Replacing the long-range repulsion in a C₁₁H₁₁ non-Kekulé triradical with one square by a short-range lower bound

The molecule is C₁₁H₁₁, with the SMILES [CH2]C(=C)C([CH2])=CC1=CC([CH2])=C1. Its 11 carbons, numbered in that order, have one π orbital each, and the 11 bonds are 1–2–3, 4–5, 6–7–8–9–10, 2–4, 4–6, 7–11 and 9–11. The Hamiltonian is H = −t Σ hᵢⱼ + U Σ nᵢ↑nᵢ↓ + Σ Vᵢⱼ(nᵢ − 1)(nⱼ − 1), where hᵢⱼ = Σσ (c†ᵢσ cⱼσ + h.c.) hops along a bond. Here t = 2.4 eV and U = 8 eV. The geometry is idealized as flat, with bonds of 1.4 Å, regular rings, radial bonds from the rings and 120° angles in the chains; 1–2–4–5, 2–4–6–7 and 4–6–7–11 are trans. The last sum has each pair of atoms once. At r Å apart, Vᵢⱼ is the screened form U/(2√(1 + 0.6117r²)) rounded to 0.01 eV, which at the shortest distances gives 2.70 eV at 1.40 Å, 2.17 eV at 1.98 Å and 1.87 eV at 2.42 Å.

E₀ is the lowest energy of this finite Pariser–Parr–Pople model with 11 π electrons. How much of the repulsion can a short-range model keep, while staying below it as an operator?

Bounds are rounded outwards (lower ones down, upper ones up), and the uniform repulsion W is rounded down. Errors come from the printed numbers.

Up to one-body terms the repulsion is ½Σᵢⱼ Vᵢⱼnᵢnⱼ, with Vᵢᵢ = U. Some of its rows are:
atom 1: 8.00, 2.70, 1.87, 1.87, 1.31, 1.66, 1.16, 0.94, 0.81, 0.67, 0.94
atom 2: 2.70, 8.00, 2.70, 2.70, 1.87, 1.87, 1.31, 1.09, 0.89, 0.72, 0.99
atom 3: 1.87, 2.70, 8.00, 1.87, 1.66, 1.31, 1.02, 0.92, 0.76, 0.63, 0.81
atom 4: 1.87, 2.70, 1.87, 8.00, 2.70, 2.70, 1.87, 1.53, 1.15, 0.89, 1.28
atom 5: 1.31, 1.87, 1.66, 2.70, 8.00, 1.87, 1.66, 1.67, 1.18, 0.93, 1.17
atom 6: 1.66, 1.87, 1.31, 2.70, 1.87, 8.00, 2.70, 1.77, 1.42, 1.03, 1.77

Put xᵢ = nᵢ − 1, so that Σxᵢ = 0; all eigenvalues below are on such neutral vectors. If V − W is positive semidefinite on them, dropping ½x·(V − W)x can only lower the energy. This is Onsager's argument, and it leaves the repulsion W and a one-body potential. The simpler model's ground state, tried in the full H, also gives an upper bound. A uniform on-site W can be as large as V's least eigenvalue, 4.621 eV, whose charge pattern is (0.17, −0.37, 0.13, 0.46, −0.14, −0.38, 0.46, −0.28, 0.29, −0.07, −0.26). With W = 4.62 eV, the dropped term's mean in H's numerical ground state is spread over V's eigenvectors as follows.

eigenvalue v | ⟨x²⟩ along it | ½(v − 4.62)⟨x²⟩
4.621 | 0.5218 | 0.0003
4.703 | 0.4794 | 0.020
4.952 | 0.4609 | 0.077
5.290 | 0.4292 | 0.144
5.658 | 0.2497 | 0.130
5.873 | 0.2460 | 0.154
6.250 | 0.2284 | 0.186
6.850 | 0.1708 | 0.190
7.866 | 0.1139 | 0.185
11.730 | 0.0389 | 0.138

A small semidefinite program then chooses, for each of three ranges, a W that is positive semidefinite on neutral vectors and makes that mean nearly least, and V − W ⪰ 0 is checked exactly after rounding. The longest-ranged W is not shown. The table has each entry where some W isn't 0.

atom or pair | V | W on-site | W up to one bond
1 | 8.00 | 5.65 | 5.90
2 | 8.00 | 4.10 | 5.26
3 | 8.00 | 5.77 | 5.76
4 | 8.00 | 4.29 | 5.54
5 | 8.00 | 5.41 | 5.66
6 | 8.00 | 5.03 | 5.34
7 | 8.00 | 4.03 | 5.31
8 | 8.00 | 5.32 | 5.65
9 | 8.00 | 3.89 | 5.43
10 | 8.00 | 6.27 | 6.39
11 | 8.00 | 5.40 | 5.49
1–2 | 2.70 | 0 | 0.41
2–3 | 2.70 | 0 | 0.36
2–4 | 2.70 | 0 | 0.43
4–5 | 2.70 | 0 | 0.54
4–6 | 2.70 | 0 | 0.42
6–7 | 2.70 | 0 | 0.43
7–8 | 2.70 | 0 | 0.52
7–11 | 2.70 | 0 | 0.40
8–9 | 2.70 | 0 | 0.44
9–10 | 2.70 | 0 | 0.82
9–11 | 2.70 | 0 | 0.32

Each interacting model's energy is certified by Barta's inequality in Lieb's cone of spin-reflection-positive states, in about 1.6 s. The best determinant found gives −17.516 eV, which is 1.360 eV above the last row's upper bound. Errors are measured from that bound, as shares of this correlation energy.

W | largest eigenvalue of V − W | dropped term's mean in H's state | Σ⟨nᵢ↑nᵢ↓⟩ in the simpler model | E₀ ≥ | E₀ ≤ | lower bound's error
none (Hartree) | 11.73 | 8.013 | degenerate | −29.456 | – | 778%
uniform on-site | 7.11 | 1.224 | 1.62 | −20.198 | −18.767 | 97%
on-site | 6.87 | 0.899 | 1.56 | −19.836 | −18.809 | 71%
up to one bond | 5.24 | 0.441 | 1.52 | −19.336 | −18.857 | 34%
up to two bonds | 4.13 | 0.242 | 1.50 | −19.126 | −18.869 | 18%
all of V | 0.00 | 0.000 | 1.47 | −18.877 | −18.876 | –

Cutting V off in the fluctuations x, while keeping the one-body potential, isn't safe. Taking U alone or U and the bonds' Vᵢⱼ as W leaves least eigenvalues of −3.38 and −3.84 eV in V − W, and gives energies of about −15.572 and −18.607 eV, both above E₀.